A local energy with a node for a sextic potential in three dimensions

(a) A particle in three dimensions has H = −∇² + V with V = r⁶/4 + r⁴/4 − r² (ħ²/2m = 1). E₀ < E₁ < … are its levels with angular momentum ℓ = 1. Bound the excited level E₁.
(b) As in (a), with V = r⁶/4 + r⁴/2 − r².
(c) As in (a), with V = r⁶/4 + r⁴ − r².

Bounds are rounded outwards (lower ones down, upper ones up). Gaps and percentages come from the rounded numbers as printed.

(a) Writing ψ = rYf(r), with Y a spherical harmonic, makes f a radial function in 5 dimensions, with ∇²f = f″ + 4f′/r and weight r⁴.

Let ξ = P exp(−∫W dr) have one node. States that vanish at ξ's node form a subspace of codimension one, on which Barta's argument works on each side, so E₁ ≥ inf U with U = Hξ/ξ = V + div W − W² + (2WP′ − ∇²P)/P and div W = W′ + 4W/r. W is chosen to cancel the pole, and primes mean d/dr.

Take P = r² − 3/2 and W = 5r/3. Then
  2WP′ − ∇²P = 20r²/3 − 10 = (20/3)(r² − 3/2)
  V + div W − W² = r⁶/4 + r⁴/4 − 34r²/9 + 25/3
  U = r⁶/4 + r⁴/4 − 34r²/9 + 15
  U − 92/9 = r⁶/4 + r⁴/4 − 34r²/9 + 43/9 = (r² − 2)²(r²/4 + 43/36) + r⁴/18 ≥ 0
so E₁ ≥ 92/9 > 10.22.

Upper bound. The eigenvalues of H on any two-dimensional subspace, its Ritz values, lie above E₀ and E₁ in turn. Take φ = √r·e^(−5r²/4) and the orthogonal χ = (r² − 6/5)φ. Matrix elements are taken as (g, Hh) = ∫(g′h′ + Vgh). Averaging over the normalized φ², ⟨rⁿ⁺²⟩/⟨rⁿ⟩ = (n + 6)/5, so ⟨1/r²⟩ = 5/4, ⟨r²⟩ = 6/5, ⟨r⁴⟩ = 48/25, ⟨r⁶⟩ = 96/25, ⟨r⁸⟩ = 1152/125 and ⟨r¹⁰⟩ = 16128/625. Then
  (φ, Hφ) = ⟨r⁶/4 + r⁴/4 + 21r²/4 − 5/2 + 1/(4r²)⟩ = 24/25 + 12/25 + 63/10 − 5/2 + 5/16 = 2221/400
  (φ, Hχ) = ⟨r⁸/4 − r⁶/20 + 99r⁴/20 − 69r²/5 + 17/4 − 3/(10r²)⟩ = 288/125 − 24/125 + 1188/125 − 414/25 + 17/4 − 3/8 = −1069/1000
  (χ, Hχ) = ⟨r¹⁰/4 − 7r⁸/20 + 501r⁶/100 − 1237r⁴/50 + 3181r²/100 − 33/5 + 9/(25r²)⟩ = 4032/625 − 2016/625 + 12024/625 − 29688/625 + 9543/250 − 33/5 + 9/20 = 17463/2500
  ‖χ‖² = ⟨r⁴ − 12r²/5 + 36/25⟩ = 48/25 − 72/25 + 36/25 = 12/25
The Ritz values solve (E − 2221/400)(E − 5821/400) = 1142761/480000, so E₀ ≤ 4021/400 − √((9/2)² + 1142761/480000) < 5.30 and E₁ ≤ 4021/400 + √((9/2)² + 1142761/480000) < 14.81.

So 10.22 ≤ E₁ ≤ 14.81, a gap of 50% of the spacing E₁ − E₀ (9.25). Numerically (uncertified) E₁ ≈ 14.472. On the same scale the lower bound misses it by 46%, and the upper by 3.7%.

(b) Take P = r² − 1 and W = 5r/2. Then
  2WP′ − ∇²P = 10r² − 10 = 10(r² − 1)
  V + div W − W² = r⁶/4 + r⁴/2 − 29r²/4 + 25/2
  U = r⁶/4 + r⁴/2 − 29r²/4 + 45/2
  U − 91/8 = r⁶/4 + r⁴/2 − 29r²/4 + 89/8 = (r² − 5/2)²(r²/4 + 55/32) + (1/32)(r² − 7/2)² ≥ 0
so E₁ ≥ 91/8 > 11.37.

Upper bound. Take φ = r e^(−3r²/2) and the orthogonal χ = (r² − 7/6)φ. Averaging over the normalized φ², ⟨rⁿ⁺²⟩/⟨rⁿ⟩ = (n + 7)/6, so ⟨1/r²⟩ = 6/5, ⟨r²⟩ = 7/6, ⟨r⁴⟩ = 7/4, ⟨r⁶⟩ = 77/24, ⟨r⁸⟩ = 1001/144 and ⟨r¹⁰⟩ = 5005/288. Then
  (φ, Hφ) = ⟨r⁶/4 + r⁴/2 + 8r² − 6 + 1/r²⟩ = 77/96 + 7/8 + 28/3 − 6 + 6/5 = 2981/480
  (φ, Hχ) = ⟨r⁸/4 + 5r⁶/24 + 89r⁴/12 − 64r²/3 + 10 − 7/(6r²)⟩ = 1001/576 + 385/576 + 623/48 − 224/9 + 10 − 7/5 = −1301/1440
  (χ, Hχ) = ⟨r¹⁰/4 − r⁸/12 + 1033r⁶/144 − 2591r⁴/72 + 431r²/9 − 91/6 + 49/(36r²)⟩ = 5005/1152 − 1001/1728 + 79541/3456 − 18137/288 + 3017/54 − 91/6 + 49/30 = 17689/2880
  ‖χ‖² = ⟨r⁴ − 7r²/3 + 49/36⟩ = 7/4 − 49/18 + 49/36 = 7/18
The Ritz values solve (E − 2981/480)(E − 2527/160) = 1692601/806400, so E₀ ≤ 5281/480 − √((115/24)² + 1692601/806400) < 6.00 and E₁ ≤ 5281/480 + √((115/24)² + 1692601/806400) < 16.01.

So 11.37 ≤ E₁ ≤ 16.01, a gap of 48% of the spacing E₁ − E₀ (9.73). Numerically (uncertified) E₁ ≈ 15.578. On the same scale the lower bound misses it by 43%, and the upper by 4.4%.

(c) Take P = r² − 1 and W = 5r/2. Then
  2WP′ − ∇²P = 10r² − 10 = 10(r² − 1)
  V + div W − W² = r⁶/4 + r⁴ − 29r²/4 + 25/2
  U = r⁶/4 + r⁴ − 29r²/4 + 45/2
  U − 111/8 = r⁶/4 + r⁴ − 29r²/4 + 69/8 = (r² − 2)²(r²/4 + 15/8) + (1/8)(r² − 3)² ≥ 0
so E₁ ≥ 111/8 > 13.8.

Upper bound. Take φ = √r·e^(−3r²/2) and the orthogonal χ = (r² − 1)φ. Averaging over the normalized φ², ⟨rⁿ⁺²⟩/⟨rⁿ⟩ = (n + 6)/6, so ⟨1/r²⟩ = 3/2, ⟨r²⟩ = 1, ⟨r⁴⟩ = 4/3, ⟨r⁶⟩ = 20/9, ⟨r⁸⟩ = 40/9 and ⟨r¹⁰⟩ = 280/27. Then
  (φ, Hφ) = ⟨r⁶/4 + r⁴ + 8r² − 3 + 1/(4r²)⟩ = 5/9 + 4/3 + 8 − 3 + 3/8 = 523/72
  (φ, Hχ) = ⟨r⁸/4 + 3r⁶/4 + 7r⁴ − 17r² + 17/4 − 1/(4r²)⟩ = 10/9 + 5/3 + 28/3 − 17 + 17/4 − 3/8 = −73/72
  (χ, Hχ) = ⟨r¹⁰/4 + r⁸/2 + 25r⁶/4 − 30r⁴ + 129r²/4 − 11/2 + 1/(4r²)⟩ = 70/27 + 20/9 + 125/9 − 40 + 129/4 − 11/2 + 3/8 = 1259/216
  ‖χ‖² = ⟨r⁴ − 2r² + 1⟩ = 4/3 − 2 + 1 = 1/3
The Ritz values solve (E − 523/72)(E − 1259/72) = 5329/1728, so E₀ ≤ 99/8 − √((46/9)² + 5329/1728) < 7.0 and E₁ ≤ 99/8 + √((46/9)² + 5329/1728) < 17.8.

So 13.8 ≤ E₁ ≤ 17.8, a gap of 38% of the spacing E₁ − E₀ (10.6). Numerically (uncertified) E₁ ≈ 17.53. On the same scale the lower bound misses it by 35%, and the upper by 2.5%.